Bounds on ground-state correlations in the periodic Anderson model on the honeycomb lattice at n = 2

Spin-½ electrons move on an infinite two-dimensional lattice with sites A and B in each cell. Each site i also has a second orbital, labelled i′. Each cell's bonds, with the far end's cell offset in brackets, are A–B, B–A(1,0), B–A(0,1). Each site has three bonds.

  H = −Σ_bonds t T_ij + Σ_sites [U₂ d_i′ − v T_ii′],

with T_ij = Σ_σ (c†_iσ c_jσ + h.c.), n_i = n_i↑ + n_i↓ and d_i = n_i↑ n_i↓. Here t = 1, U₂ = 2 and v = 0.5. There are n = 2 electrons per site, or 4 per cell, and e is the ground-state energy per site. What can be proved about ⟨d(A00′)⟩ and ⟨T(A00,A00′)⟩ and about other local means, in any ground state averaged over the translations and point symmetries of H? Sites are named by position, so B10 is site B of cell (1,0).

Bounds and proved ranges are rounded outwards (lower ends down, upper ends up), and a tiny safety margin can shift even round values. Percentages and ratios come from the printed numbers.

Averaging also over spin rotations changes none of the means bounded here. The state's expectation values (moments) have the given density, and obey four more kinds of constraint. Minimizing and maximizing a mean over all symmetric moments that do so is a semidefinite program, whose dual certifies the range.

Positivity: ⟨O†O⟩ ≥ 0 for every O on one bond, and for all linear combinations of the following. Operators are taken from windows: those of radius 0 and 1, counted in bonds, around the sites A00 B00 hold 2 and 6 sites. The largest supplies c_i; on-site c†cc. That of radius 0 supplies S_i; {n_i, n_i², S_i S_i′, c†_i c_i′}; c_i c_i; c†_i c_j; c_i c_j; ñ_i c_j; S_i c_j; c†_i c_j c_j. Here a pair i, j is a bond; ñ_i = n_i − 1; S is the spin. Adjoints and all spin components are included, and an index may be primed. These involve 936 moments and give e ≥ −1.857.

Energy: a ground state lies below every trial state. Uncorrelated sites, filled at random so as to minimize just the on-site terms, have energy about −0.802. A Hartree–Fock state (local spins up to 0.44 per orbital, hardly any net spin) gives e ≤ −1.723. Separate strips holding 13/15 of the bonds, in matrix-product states of bond dimension 50, give e ≤ −1.583. So the moments' energy is held below −1.723.

Stationarity: ⟨[H, O]⟩ = 0 for every number-conserving O. A search among O of low degree gave 36 independent equations with no new moments, raising the bound to −1.856. Of four simple examples, the three most violated without stationarity follow. We write P_ij = c†_i↑ c†_i↓ c_j↓ c_j↑ + h.c., X_ij = Σ_σ (c†_iσ c_jσ + h.c.) n_i,−σ, Y_ij = Σ_σ (c†_iσ c_jσ + h.c.)(n_i,−σ − n_j,−σ)², S_ij = ½ c†_i σ c_j + h.c. (σ being the Pauli matrices) and R_kij = c†_k↑ c†_k↓ (c_i↓ c_j↑ + c_j↓ c_i↑) + h.c.
O = Σ_σ c†_iσ c_jσ − h.c., with i = A00′, j = A00, gives after merging equivalent terms
  −⟨n(A00)⟩ + ⟨n(A00′)⟩ + 2⟨X(A00′,A00)⟩ + 3⟨T(A00′,B00)⟩ = 0.
Without stationarity, the moments found at the lowest and highest ⟨d(A00′)⟩ make it −0.53 and 0.71.
O = Σ_σ n_i,−σ c†_iσ c_jσ − h.c., with i = A00′, j = A00, gives after merging equivalent terms
  2⟨d(A00′)⟩ − 0.5⟨n(A00) n(A00′)⟩ + 2⟨S(A00)·S(A00′)⟩ + ⟨P(A00,A00′)⟩ + 2⟨X(A00′,A00)⟩ + 3⟨X(A00′,B00)⟩ = 0.
Without stationarity, the moments found at the lowest and highest ⟨d(A00′)⟩ make it −0.54 and 0.71.
O = Σ_σ n_i,−σ c†_iσ c_jσ − h.c., with i = A00, j = A00′, gives after merging equivalent terms
  2⟨d(A00)⟩ − 0.5⟨n(A00) n(A00′)⟩ + 2⟨S(A00)·S(A00′)⟩ + ⟨P(A00,A00′)⟩ − ⟨X(A00,A00′)⟩ − ⟨X(A00′,A00)⟩ + ⟨Y(A00,A00′)⟩ − 1.5⟨n(A00) T(A00′,B00)⟩ + 6⟨S(A00)·S(A00′,B00)⟩ + 3⟨R(A00,A00′,B00)⟩ = 0.
Without stationarity, the moments found at the lowest and highest ⟨d(A00′)⟩ make it 0.25 and −0.28.

Stability: the state is a ground state of H − μN for some chemical potential μ, so ⟨O†[H − μN, O]⟩ ≥ 0. This is imposed for linear combinations of one-site operators from the window of radius 0. Since μ is unknown, they have to conserve N. For Hermitian O it is the sum rule ⟨[O, [H, O]]⟩ ≥ 0:
  O = n(A00) gives 0.5⟨T(A00,A00′)⟩ + 3⟨T(A00,B00)⟩ ≥ 0;
  O = n(A00′) gives 0.5⟨T(A00,A00′)⟩ ≥ 0;
  O = d(A00) gives 0.5⟨X(A00,A00′)⟩ + 3⟨X(A00,B00)⟩ ≥ 0.

The table has the proved ranges as constraints are added, and then as some are weakened again.
constraints | ⟨d(A00′)⟩ | ⟨T(A00,A00′)⟩ | seconds
single bonds and energy | 0.000 to 0.547 | −1.069 to 1.822 | 4
positivity and energy | 0.000 to 0.128 | −0.018 to 1.234 | 8
+ stationarity | 0.004 to 0.089 | 0.179 to 1.060 | 9
+ stability | 0.006 to 0.089 | 0.351 to 1.060 | 10
no energy ceiling | 0.005 to 0.522 | −0.001 to 1.380 | 9
no energy ceiling and no stability | 0.000 to 0.881 | −1.293 to 1.381 | 8
For ⟨d(A00′)⟩, stationarity narrows the range by 34%, and stability then narrows it by 2.4%. With no ceiling it is 6.2 times as wide, and there stability cuts 41% of the range. For ⟨T(A00,A00′)⟩, stationarity narrows the range by 30%, and stability then narrows it by 20%. With no ceiling it is 1.9 times as wide, and there stability cuts 48% of the range.

With all constraints, the proved ranges are these, beside uncertified values.
mean | bonds apart | proved range | best trial state
⟨n(A00′)⟩ | 0 | 0.753 to 1.013 | 0.922
⟨n(A00)⟩ | 0 | 0.987 to 1.247 | 1.078
⟨d(A00′)⟩ | 0 | 0.006 to 0.089 | 0.019
⟨d(A00)⟩ | 0 | 0.207 to 0.404 | 0.288
⟨T(A00,A00′)⟩ | 0 | 0.351 to 1.060 | 0.616
⟨T(A00,B00)⟩ | 1 | 0.838 to 1.100 | 0.969
⟨T(A00′,B00′)⟩ | 1 | −0.716 to 0.495 | −0.117
⟨S(A00)·S(A00′)⟩ | 0 | −0.224 to 0.032 | −0.057
⟨S(A00)·S(B00)⟩ | 1 | −0.232 to −0.012 | −0.091
⟨S(A00′)·S(B00′)⟩ | 1 | −0.643 to 0.228 | −0.195
⟨n(A00) n(A00′)⟩ | 0 | 0.824 to 1.050 | 0.942
⟨n(A00) n(B00)⟩ | 1 | 0.702 to 1.527 | 1.045
⟨n(A00′) n(B00′)⟩ | 1 | 0.500 to 1.072 | 0.848
⟨P(A00,A00′)⟩ | 0 | −0.022 to 0.114 | 0.043
⟨P(A00,B00)⟩ | 1 | −0.066 to 0.309 | 0.117
⟨P(A00′,B00′)⟩ | 1 | −0.122 to 0.130 | 0.002

The sign of the spin correlation is antiferromagnetic for ⟨S(A00)·S(B00)⟩, and left open for ⟨S(A00)·S(A00′)⟩ and ⟨S(A00′)·S(B00′)⟩. The ranges prove, for instance, ⟨d(A00)⟩ > ⟨d(A00′)⟩. The energy itself is known to 14% of the 0.921 gained over the uncorrelated sites: −1.856 ≤ e ≤ −1.723.